Spectral gap of a quantum tree with eleven vertices and ten wires

The wires are FG of length 1; BD, GK of length 2; AB, DF of length 3; BC, BE, DI, FJ, GH of length 4. The Hamiltonian is −d²/dx², with ψ continuous and outgoing slopes that add up to zero at each vertex, so λ₁ = 0. Bound the gap λ₂. Which wire's length matters most?

Bounds are rounded outwards (lower ones down, upper ones up). Percentages and ratios come from the printed bounds.

Cutting any wire disconnects the graph, so rearrangement compares it only with an interval of the same length 31 (Nicaise): λ₂ ≥ π²/961 ≥ 0.0102.

From above, take ψ linear on each wire, with A = −8, B = −7, C = −9, D = −2, E = −9, F = 7, G = 9, H = 11, I = −2, J = 9, K = 9.

wire | ℓ | ∫ψ′² | ∫ψ | ∫ψ²
AB | 3 | 1/3 | −45/2 | 169
BC | 4 | 1 | −32 | 772/3
BD | 2 | 25/2 | −9 | 134/3
BE | 4 | 1 | −32 | 772/3
DF | 3 | 27 | 15/2 | 39
DI | 4 | 0 | −8 | 16
FG | 1 | 4 | 8 | 193/3
FJ | 4 | 1 | 32 | 772/3
GH | 4 | 1 | 40 | 1204/3
GK | 2 | 0 | 18 | 162
all | 31 | 287/6 | 2 | 5005/3

With its mean removed, λ₂ ≤ (287/6)/(5005/3 − 2²/31) = 8897/310286 ≤ 0.02868.

On all such functions, ∫ψ′² − 0.027∫ψ² has the diagonal (0.3063, 1.216, 0.214, 1.002, 0.214, 1.511, 1.687, 0.214, 0.214, 0.214, 0.482) and the off-diagonals −1.0045 for ℓ = 1, −0.509 for ℓ = 2, −0.3468 for ℓ = 3 and −0.268 for ℓ = 4. Of its pivots 0.306, 0.824, 0.127, 0.471, −0.099, 1.68, 1.09, 0.148, 0.298, 0.132, 0.028, one is negative, so these functions' gap exceeds 0.027. The rest of a general ψ vanishes at the vertices, adds its energy without a cross term, and costs at least π²/16. By Cauchy–Schwarz, 1/λ₂ ≤ 1/0.027 + 16/π², so λ₂ ≥ 0.02586. Dividing the wires into equal elements, the same two arguments give:

length | nodes | lower | upper | width/upper | time
1 | 32 | 0.027601 | 0.027679 | 0.28% | 2 ms
1/2 | 63 | 0.027611 | 0.027631 | 0.072% | 3 ms
1/4 | 125 | 0.0276139 | 0.0276189 | 0.018% | 8 ms
1/8 | 249 | 0.0276146 | 0.0276159 | 0.0047% | 50 ms

On a wire of length ℓ, a solution of energy k² is fixed by its end values, which allows an exact count. The number of levels below k² is Σ⌊kℓ/π⌋ plus the number of negative Gaussian pivots of the vertex matrix with diagonal Σ cot kℓ and off-diagonals −1/sin kℓ.

Here every kℓ is below π, so only the pivots count.

k | pivots, A to K | count
0.16617 | 1.84, 4.91, 0.740, 2.71, −0.774, 9.81, 6.41, 0.866, 1.66, 0.760, 0.00030 | 1
0.16618 | 1.84, 4.90, 0.740, 2.71, −0.774, 9.81, 6.41, 0.866, 1.66, 0.760, −0.00012 | 2

The count alone gives 0.0276124 ≤ λ₂ ≤ 0.0276158, and its lower bound is 2.7 times the first one. The elements' best lower bound is sharper, so in all 0.0276146 ≤ λ₂ ≤ 0.0276158.

Shortening a wire cannot lower λ₂. Here each in turn loses a length of 1/2.

wire | trial ψ at its vertices | new λ₂ ≥ | new λ₂ ≤ | change of midpoint
DF | −2, 7 | 0.030349 | 0.030350 | +9.9%
BD | −7, −2 | 0.029854 | 0.029855 | +8.1%
BC | −7, −9 | 0.028242 | 0.028243 | +2.3%
BE | −7, −9 | 0.028242 | 0.028243 | +2.3%
FG | 7, 9 | 0.028971 | 0.028972 | +4.9%
FJ | 7, 9 | 0.028215 | 0.028216 | +2.2%
GH | 9, 11 | 0.028571 | 0.028572 | +3.5%
AB | −8, −7 | 0.028121 | 0.028122 | +1.8%
DI | −2, −2 | 0.027654 | 0.027655 | +0.14%
GK | 9, 9 | 0.028283 | 0.028284 | +2.4%

Among these, the largest rise is 9.9%, for DF.